Band minimum with Rashba spin–orbit coupling, in a centred rectangular lattice with plane group c2mm

A spin-½ particle in the infinite plane has H = p² + p₁σy − p₂σx + V, where p₁ and p₂ are the components of −i∇ along ∇x and across it (on the side of ∇y), and

V = −4 C₁ − 3 C₂
C₁ = cos x cos y
C₂ = cos 2x cos 2y

The coordinates are the phases bᵢ·r of the conventional cell's reciprocal basis, so ∇² = ∂x² + 2∂y², with energies in units of ħ²b₁²/2m. Reciprocal vectors G = (h, j) have integer entries with h + j even, and |G|² = h² + 2j². Bound its least energy E₁ over all Bloch vectors.

Bounds are rounded outwards (lower ones down, upper ones up), and squared distances are rounded up. Percentages come from the printed numbers.

Term by term, V ≥ v = −(4×1 + 3×1) = −7. First bound E₀, the least energy of p² + V, whose eigenfunction is positive and so fully symmetric.

function | t = p² | mean square
f₁ = 1 | 0 | 1
f₂ = cos x cos y | 3 | 1/4
f₃ = cos 2x | 4 | 1/2
f₄ = cos 2y | 8 | 1/2
f₅ = cos 3x cos y | 11 | 1/4
f₆ = cos 2x cos 2y | 12 | 1/4
f₇ = cos x cos 3y | 19 | 1/4
f₈ = cos 3x cos 3y | 27 | 1/4

C₁f₁ = f₂
C₂f₁ = f₆
Vf₁ = −4 f₂ − 3 f₆
C₁f₂ = (1/4) f₁ + (1/4) f₃ + (1/4) f₄ + (1/4) f₆
C₂f₂ = (1/4) f₂ + (1/4) f₅ + (1/4) f₇ + (1/4) f₈
Vf₂ = −f₁ − 0.75 f₂ − f₃ − f₄ − 0.75 f₅ − f₆ − 0.75 f₇ − 0.75 f₈

Orthogonal to f₁ and f₂, p² + V ≥ t + v ≥ 4 − 7 = −3. So E = −3.547 is a lower bound if the Schur complement of p² + V − E on f₁ and f₂ is nonnegative. Each other function lowers that by at most the product of its couplings over t + v − E, which leaves [[a, b], [b, c]], with
a = 3.547 − 2.25/8.547 ≥ 3.2837
c = 1.44925 − 0.5/0.547 − 0.5/4.547 − 0.140625/7.547 − 0.25/8.547 − 0.140625/15.547 − 0.140625/23.547 ≥ 0.3623
|b| = |−1 − 0.75/8.547| ≤ 1.0878
As a > 0 and ac ≥ b², E₀ ≥ −3.547. From above, f₁ + u f₂ has energy (−2 u + 0.5625 u²)/(1 + 0.25 u²), and u = 1.2 gives E₀ ≤ −1.169. More functions give −1.7084 ≤ E₀ ≤ −1.7083.

Without V the least energy is min [p² − |p|] = −0.25, so E₁ ≥ −7.250. Multiplying the minimizing spinor plane wave by that eigenfunction gives E₁ ≤ E₀ − 0.25 ≤ −1.958. Completing squares, H = (p₁ + 0.5σy)² + (p₂ − 0.5σx)² − 0.5 + V. A gauge field, even a matrix one, can't bring the kinetic energy below that of the spinor's modulus, so this diamagnetic inequality gives E₁ ≥ E₀ − 0.5 ≥ −2.209. Or give a share s of p² to the spin terms and the rest to V, and add the two parts' least energies. These rows include the best of s = 0.1, 0.2, …, 0.9:

s | spin part ≥ | lattice part ≥ | E₁ ≥
0.1 | −2.500 | −1.874 | −4.374
0.3 | −0.834 | −2.288 | −3.122
0.5 | −0.500 | −2.852 | −3.352

V's symmetries, with the spin turned to match, and time reversal leave 1/4 of the zone, a quadrilateral with corners Γ = (0, 0), (1, 0), (1, 1/4) and (0, 3/4). Keep 134 spinor waves, and use H ≥ p² − |p| − 7 on the rest, with |p| ≥ |G| − max |k|, in a Schur complement at energy 1.2, to get a lower matrix. Cut the domain into cells, and let μ be the lower matrix's least eigenvalue at k, which is at most the lowest band there. For any point c, μ − |k − c|² is concave in k, so its least value at the corners bounds the whole cell. With rounded entries, eight triangles give E₁ ≥ −2.262:

corners | μ there | c | squared distance to c | least difference
Γ, (1/2, 0), (1/2, 1/8) | −2.059, −2.142, −2.138 | (0.33, 0.05) | 0.114, 0.034, 0.041 | −2.179
Γ, (1/2, 1/8), (1/4, 1/4) | −2.059, −2.138, −2.116 | (0.32, 0.09) | 0.119, 0.035, 0.057 | −2.178
Γ, (1/2, 1/2), (0, 3/8) | −2.059, −2.082, −2.126 | (0.26, 0.26) | 0.203, 0.173, 0.095 | −2.262
(0, 3/8), (1/2, 1/2), (0, 3/4) | −2.126, −2.082, −2.124 | (0.14, 0.56) | 0.089, 0.137, 0.092 | −2.219
(1/4, 1/4), (1/2, 1/8), (1/2, 1/2) | −2.116, −2.138, −2.082 | (0.5, 0.28) | 0.065, 0.049, 0.097 | −2.187
(1/2, 0), (1, 0), (1/2, 1/8) | −2.142, −2.093, −2.138 | (0.7, 0.05) | 0.045, 0.095, 0.052 | −2.190
(1/2, 1/8), (1, 0), (1, 1/4) | −2.138, −2.093, −2.124 | (0.75, 0.16) | 0.065, 0.114, 0.079 | −2.207
(1/2, 1/8), (1, 1/4), (1/2, 1/2) | −2.138, −2.124, −2.082 | (0.69, 0.28) | 0.085, 0.098, 0.133 | −2.223

Ritz's value at (37/64, 0), found by the bisection below, gives E₁ ≤ −2.143176. The slack is the distance to the best upper bound, as a share of E₀ − E₁ ≈ 0.435. Now bisect the worst cell repeatedly, each half keeping its parent's bound if that is better. Here the corner values and distances aren't rounded.

method | E₁ ≥ | slack | time
diamagnetic | −2.209 | 15% | –
sharing, s = 0.3 | −3.122 | 225% | –
two triangles | −2.531 | 89% | 36 ms
eight triangles | −2.258 | 26% | 0.2 s
30 triangles | −2.162 | 4.3% | 0.8 s
120 triangles | −2.143237 | 0.014% | 3.3 s

So −2.143237 ≤ E₁ ≤ −2.143176. At Γ the band is at least −2.059, so the minimum isn't there. The spin terms gain between 1.73 and 1.74 times what they do without V. At other couplings:

spin–orbit terms times | E₀ − E₁ | without V | a near-best k
0.5 | [0.108, 0.109] | 0.063 | (0.27, 0)
1 | [0.434, 0.435] | 0.250 | (0.58, 0)
1.5 | [0.962, 0.963] | 0.563 | (1.00, 0.19)